A quantum Hall bilayer at total filling 2/5 of the n = 3 Landau level, with bare Coulomb repulsion

Spin-polarized electrons, half in each of two infinite planes, are confined to the n = 3 Landau level, at total filling ν = 2/5, with no tunnelling. Lengths are in magnetic lengths ℓ, and energies in e²/ℓ. The pair potential is v(r) = 1/r, with transform v̂(k) = 2π/k. The level's form factor is F = 1 − (3/2)x + (3/8)x² − (1/48)x³, with x = k². Between the layers it is v_o = v(√(r² + d²)), for separations d = 0.4, 1.5 and 5. We bound ε, the least interaction energy per particle less the uniform mean field, in this projected model.

Bounds are rounded outwards: lower ones and their terms down, and upper ones (the trial states' energies) up. Gaps and percentages come from the printed numbers.

A particle has on average aₘ ≥ 0 partners of relative angular momentum m in its own layer, and bₘ ≥ 0 in the other. The guiding centres Rⱼ have three nonnegative structure factors s = ⟨|Σⱼσⱼ exp(ik·Rⱼ)|²⟩/N, averaged over angles. In s₊, σ = 1 and the mean density's peak is removed; in s₋, σ = ±1 by layer; and in sₓ, σ flips the layer. With [f] = ∫s f exp(−x/2) dx, x = k² and Laguerre's Lₘ(x),

aₘ = 2/5 − 2(−1)ᵐ + ([Lₘ]₊ + [Lₘ]₋)/2, bₘ = 2/5 + ([Lₘ]₊ − [Lₘ]₋)/2, [Lₘ]ₓ = (−1)ᵐ(2 − bₘ).

The last relation holds because swapping a pair's labels is, by the statistics, swapping its positions. Likewise aₘ = 0 for even m. With U_± = F²(v̂ ± v̂_o)/(8π), ε = ε₀ + ([U₊]₊ + [U₋]₋)/2, where ε₀ = −½∫(U₊ + U₋) exp(−x/2) dx = −0.35984, rounded down. Since s ≥ 0, any W ≤ U has [W] ≤ [U], and any Y ≥ 0 has [Y] ≥ 0. A certificate is a W whose moment the constraints bound from below. Interval arithmetic proves each inequality for all x > 0.

d = 0.4.
W₊ = 0.03175L₀ + 0.01845L₂ + 0.00135L₃ + 0.01495L₄ + 0.00615L₅ + 0.0256L₆ + 0.0047L₇ = 0.10295 − 0.318x + 0.6564x²/2 − 0.79915x³/6 + 0.5942x⁴/24 − 0.25845x⁵/120 + 0.0585x⁶/720 − 0.0047x⁷/5040 ≤ U₊
W₋ = 0.02105L₀ + 0.01075L₂ + 0.00145L₃ + 0.01105L₄ + 0.00355L₅ + 0.0173L₆ + 0.0024L₇ = 0.06755 − 0.2084x + 0.4268x²/2 − 0.51115x³/6 + 0.3723x⁴/24 − 0.15775x⁵/120 + 0.0341x⁶/720 − 0.0024x⁷/5040 ≤ U₋
Y = 0.0002L₀ + 0.0001L₂ − 0.0001L₃ + 0.0001L₄ = 0.0003 − 0.0003x + 0.0004x²/2 − 0.0003x³/6 + 0.0001x⁴/24 ≥ 0

x | 0.5 | 0.8 | 0.9 | 1.8 | 3.7 | 4.7 | 6.1 | 9.5
U₊ | 0.0722 | 0.0004 | 0.0017 | 0.1086 | 0.0423 | 0.0008 | 0.1605 | 0.7817
W₊ | 0.0108 | −0.0001 | 0.0005 | 0.0391 | 0.0191 | 0.0003 | 0.1260 | 0.7258
U₋ | 0.0101 | 0.0001 | 0.0003 | 0.0285 | 0.0155 | 0.0003 | 0.0734 | 0.4289
W₋ | 0.0070 | −0.0003 | 0.0002 | 0.0266 | 0.0154 | −0.0017 | 0.0659 | 0.4256
Y | 0.0002 | 0.0002 | 0.0002 | 0.0002 | 0.0002 | 0.0002 | 0.0003 | 0.0066

So [W₊]₊ + [W₋]₋ − [Y]ₓ = 0.2616 − 0.2059ν + 0.0109b₀ + 0.0078b₂ + 0.0028a₃ + 0.004b₄ + 0.0097a₅ + 0.0026b₅ + 0.0083b₆ + 0.0071a₇ + 0.0023b₇, and ε ≥ −0.35984 + 0.08962 = −0.27022.

d = 1.5.
W₊ = 0.033L₀ + 0.0152L₂ + 0.0036L₃ + 0.016L₄ + 0.0082L₅ + 0.0238L₆ + 0.0049L₇ = 0.1047 − 0.3233x + 0.6639x²/2 − 0.7971x³/6 + 0.5855x⁴/24 − 0.2539x⁵/120 + 0.0581x⁶/720 − 0.0049x⁷/5040 ≤ U₊
W₋ = 0.0329L₀ + 0.0149L₂ + 0.0036L₃ + 0.0159L₄ + 0.0082L₅ + 0.0238L₆ + 0.0049L₇ = 0.1042 − 0.3223x + 0.663x²/2 − 0.7967x³/6 + 0.5854x⁴/24 − 0.2539x⁵/120 + 0.0581x⁶/720 − 0.0049x⁷/5040 ≤ U₋
Y = 0.0001L₀ ≥ 0

x | 0.5 | 0.8 | 0.9 | 1.7 | 4 | 4.2 | 7 | 9.8
U₊ | 0.05539 | 0.00030 | 0.00123 | 0.07076 | 0.01458 | 0.00666 | 0.2879 | 0.5905
W₊ | 0.01089 | −0.00019 | 0.00056 | 0.03736 | 0.01362 | 0.00640 | 0.2461 | 0.5868
U₋ | 0.02690 | 0.00018 | 0.00075 | 0.05322 | 0.01320 | 0.00607 | 0.2772 | 0.5798
W₋ | 0.01079 | −0.00015 | 0.00064 | 0.03755 | 0.01312 | 0.00581 | 0.2435 | 0.5772
Y | 0.00010 | 0.00010 | 0.00010 | 0.00010 | 0.00010 | 0.00010 | 0.00010 | 0.00010

So [W₊]₊ + [W₋]₋ − [Y]ₓ = 0.284 − 0.2094ν + 0.0002b₀ + 0.0003b₂ + 0.0072a₃ + 0.0001b₄ + 0.0164a₅ + 0.0098a₇, and ε ≥ −0.35984 + 0.10012 = −0.25972.

d = 5.
W₊ = 0.0337L₀ + 0.015L₂ + 0.0038L₃ + 0.01635L₄ + 0.0086L₅ + 0.0241L₆ + 0.00505L₇ = 0.1066 − 0.32975x + 0.67805x²/2 − 0.81395x³/6 + 0.5976x⁴/24 − 0.25925x⁵/120 + 0.05945x⁶/720 − 0.00505x⁷/5040 ≤ U₊
W₋ = W₊ ≤ U₋

x | 0.5 | 0.8 | 0.9 | 2 | 4.1 | 6.2 | 9.8 | 9.9
U₊ | 0.04235 | 0.00024 | 0.00100 | 0.07863 | 0.00983 | 0.1327 | 0.5851 | 0.5746
W₊ | 0.01101 | −0.00017 | 0.00064 | 0.05236 | 0.00979 | 0.1010 | 0.5846 | 0.5740
U₋ | 0.03995 | 0.00024 | 0.00099 | 0.07850 | 0.00983 | 0.1327 | 0.5851 | 0.5746

So [W₊]₊ + [W₋]₋ = 0.2868 − 0.2132ν + 0.0076a₃ + 0.0172a₅ + 0.0101a₇, and ε ≥ −0.35984 + 0.10076 = −0.25908.

Upper bounds come from Hartree–Fock states. In a coherent one every electron is in the layers' even superposition, and in a staggered one each layer has its own shifted copy of the pattern.

State | d = 0.4 | d = 1.5 | d = 5
coherent uniform occupation | −0.1207 | −0.1035 | −0.0884
coherent stripes | −0.2355 (period 7.2) | −0.2051 (period 7.2) | −0.1709 (period 7.2)
coherent triangular Wigner crystal | −0.2184 | −0.1945 | −0.1614
coherent triangular crystal of 2-particle bubbles | −0.2207 | −0.1958 | −0.1629
coherent triangular crystal of 3-particle bubbles | −0.2359 | −0.2061 | −0.1716
coherent triangular crystal of 4-particle bubbles | −0.2381 | −0.2076 | −0.1729
coherent triangular crystal of 5-particle bubbles | −0.2301 | −0.2015 | −0.1685
staggered stripes | −0.2281 (period 13.8) | −0.2119 (period 7) | −0.2122 (period 7)
staggered triangular Wigner crystal | −0.2172 | −0.2118 | −0.2099
staggered square Wigner crystal | −0.2147 | −0.2133 | −0.2121
staggered square crystal of 2-particle bubbles | −0.2271 | −0.2267 | −0.2256

Optimized lower bounds follow, first from the pair constraints up to a given m, and last with one group of them left out.

Constraints | d = 0.4 | d = 1.5 | d = 5 | Time
s ≥ 0 alone | −0.3599 | −0.3599 | −0.3599 | –
m ≤ 1 | −0.3599 | −0.3599 | −0.3599 | 0.1 s
m ≤ 3 | −0.3599 | −0.3599 | −0.3599 | 0.1 s
m ≤ 5 | −0.3599 | −0.3599 | −0.3599 | 0.1 s
m ≤ 7 | −0.2692 | −0.2592 | −0.2590 | 0.2 s
m ≤ 11 | −0.2666 | −0.2501 | −0.2487 | 0.4 s
m ≤ 15 | −0.2662 | −0.2499 | −0.2486 | 0.6 s
m ≤ 19 | −0.2662 | −0.2498 | −0.2484 | 0.7 s
m ≤ 19 without the statistics' zeros | −0.2664 | −0.2500 | −0.2486 | –
m ≤ 18 without aₘ ≥ 0 | −0.2793 | −0.2762 | −0.2762 | –
m ≤ 19 without bₘ ≥ 0 | −0.2784 | −0.2507 | −0.2484 | –
m ≤ 19 without sₓ ≥ 0 | −0.2662 | −0.2498 | −0.2484 | –

With gaps relative to the best trial energy:
At d = 0.4, −0.2662 ≤ ε ≤ −0.2381 (12%).
At d = 1.5, −0.2498 ≤ ε ≤ −0.2267 (10%).
At d = 5, −0.2484 ≤ ε ≤ −0.2256 (10%).

The first amplitudes at the relaxations' optima are uncertified, and 0 means under 0.0005.

m | 0 | 1 | 2 | 3 | 4 | 5 | 6 | 7
pseudopotential Vₘ in a layer | 0.447 | 0.325 | 0.333 | 0.288 | 0.297 | 0.264 | 0.281 | 0.226
d = 0.4, Vₘ across | 0.393 | 0.317 | 0.303 | 0.279 | 0.270 | 0.253 | 0.242 | 0.218
d = 0.4, aₘ | 0 | 0.63 | 0 | 0 | 0 | 0 | 0 | 0
d = 0.4, bₘ | 0 | 1.29 | 0 | 1.07 | 0 | 0 | 0 | 0
d = 1.5, Vₘ across | 0.296 | 0.268 | 0.251 | 0.237 | 0.224 | 0.212 | 0.201 | 0.190
d = 1.5, aₘ | 0 | 0.65 | 0 | 0 | 0 | 0 | 0 | 0
d = 1.5, bₘ | 0 | 1.45 | 0 | 0 | 0.91 | 0 | 0 | 0
d = 5, Vₘ across | 0.161 | 0.156 | 0.151 | 0.146 | 0.142 | 0.137 | 0.134 | 0.130
d = 5, aₘ | 0 | 0.67 | 0 | 0 | 0 | 0 | 0 | 0
d = 5, bₘ | 0 | 0 | 0 | 1.68 | 1.94 | 0 | 0 | 0